Anticommutation bounds for the Kitaev model in a field on a trivalent cage of 2 triangles, 3 quadrilaterals, 1 pentagon, 3 hexagons and 1 heptagon

With Pauli matrices X, Y, Z on 16 sites, H is the sum of
XᵢXⱼ on i–j = 1–9, 2–3, 4–5, 6–8, 7–16, 10–11, 12–13, 14–15
3YᵢYⱼ on i–j = 1–2, 3–4, 5–6, 7–8, 9–10, 11–12, 13–14, 15–16
ZᵢZⱼ on i–j = 1–11, 2–5, 3–12, 4–15, 6–7, 8–9, 10–13, 14–16
−Zᵢ on every site
Bound its lowest eigenvalue E₀.

Bounds, including those on the stars' eigenvalues, are rounded outwards (lower ones down, upper ones up). Percentages come from the printed bounds.

The 40 terms alone give E₀ ≥ −32×1 − 8×3 = −56. If strings P anticommute in pairs, (Σ cP)² = Σ c². Split H into such groups, and add up their minima:
  X₁X₉ + 3Y₁Y₂ + Z₁Z₁₁ ≥ −√11
  X₂X₃ + 3Y₃Y₄ + Z₃Z₁₂ ≥ −√11
  X₄X₅ + 3Y₅Y₆ + Z₂Z₅ ≥ −√11
  X₆X₈ + 3Y₇Y₈ + Z₈Z₉ ≥ −√11
  X₇X₁₆ + 3Y₁₅Y₁₆ − Z₁₆ ≥ −√11
  X₁₀X₁₁ + 3Y₉Y₁₀ − Z₁₀ ≥ −√11
  X₁₂X₁₃ + 3Y₁₁Y₁₂ − Z₁₂ ≥ −√11
  X₁₄X₁₅ + 3Y₁₃Y₁₄ − Z₁₄ ≥ −√11
  the 16 terms left, one by one, ≥ −16
So E₀ ≥ −8×√11 − 16×1 ≥ −42.533.

Halving some terms between two groups does better:
  0.5X₁X₉ + 1.5Y₁Y₂ + Z₁Z₁₁ ≥ −√3.5
  0.5X₁X₉ + 1.5Y₉Y₁₀ − Z₉ ≥ −√3.5
  0.5X₂X₃ + 1.5Y₁Y₂ − Z₂ ≥ −√3.5
  0.5X₂X₃ + 1.5Y₃Y₄ − Z₃ ≥ −√3.5
  0.5X₄X₅ + 1.5Y₃Y₄ + Z₄Z₁₅ ≥ −√3.5
  0.5X₄X₅ + 1.5Y₅Y₆ + Z₂Z₅ ≥ −√3.5
  0.5X₆X₈ + 1.5Y₅Y₆ + Z₆Z₇ ≥ −√3.5
  0.5X₆X₈ + 1.5Y₇Y₈ − Z₈ ≥ −√3.5
  0.5X₇X₁₆ + 1.5Y₇Y₈ − Z₇ ≥ −√3.5
  0.5X₇X₁₆ + 1.5Y₁₅Y₁₆ − Z₁₆ ≥ −√3.5
  0.5X₁₀X₁₁ + 1.5Y₉Y₁₀ − Z₁₀ ≥ −√3.5
  0.5X₁₀X₁₁ + 1.5Y₁₁Y₁₂ − Z₁₁ ≥ −√3.5
  0.5X₁₂X₁₃ + 1.5Y₁₁Y₁₂ + Z₃Z₁₂ ≥ −√3.5
  0.5X₁₂X₁₃ + 1.5Y₁₃Y₁₄ + Z₁₀Z₁₃ ≥ −√3.5
  0.5X₁₄X₁₅ + 1.5Y₁₃Y₁₄ − Z₁₄ ≥ −√3.5
  0.5X₁₄X₁₅ + 1.5Y₁₅Y₁₆ + Z₁₄Z₁₆ ≥ −√3.5
  the 8 terms left, one by one, ≥ −8
So E₀ ≥ −16×√3.5 − 8×1 ≥ −37.934.

Or split H into stars, each with the field on a site and half of each of its bonds. Their lowest eigenvalues are at least −2.18 for {1…16}, so E₀ ≥ −34.88.

From above, take a stabilizer state with Y₁Y₂ = Y₃Y₄ = Y₅Y₆ = Y₇Y₈ = Y₉Y₁₀ = Y₁₁Y₁₂ = Y₁₃Y₁₄ = Y₁₅Y₁₆ = −1. The other 32 terms average 0, as each anticommutes with one of these (X₁X₉ with Y₁Y₂, X₂X₃ with Y₁Y₂, X₄X₅ with Y₃Y₄, X₆X₈ with Y₅Y₆, X₇X₁₆ with Y₇Y₈, X₁₀X₁₁ with Y₉Y₁₀, X₁₂X₁₃ with Y₁₁Y₁₂, X₁₄X₁₅ with Y₁₃Y₁₄, …). So E₀ ≤ −8×3 = −24.

A Lanczos vector on 65,536 states certifies E₀ ≤ −28.27657. Relative to that upper bound, the groups are 34% off, the stars 23% and the stabilizer state 15%. A moment bound minimizes ⟨H⟩ requiring only ⟨O†O⟩ ≥ 0, for O in the span of 1 and:
  the 48 single Paulis (376 moments after symmetry): E₀ ≥ −40.001, 41% off
  the 40 terms, knowing only which anticommute (Lovász): E₀ ≥ −34.872, 23% off
  the terms, with their true products (716 moments, 0.2 s): E₀ ≥ −29.337, 3.8% off

Uncertified means of each type of term:
term | Lovász | last relaxation | a ground state
XX | −0.229 | −0.285 | −0.179
YY | −0.688 | −0.854 | −0.884
ZZ | −0.688 | −0.132 | 0.021
Z | 0.688 | 0.345 | 0.362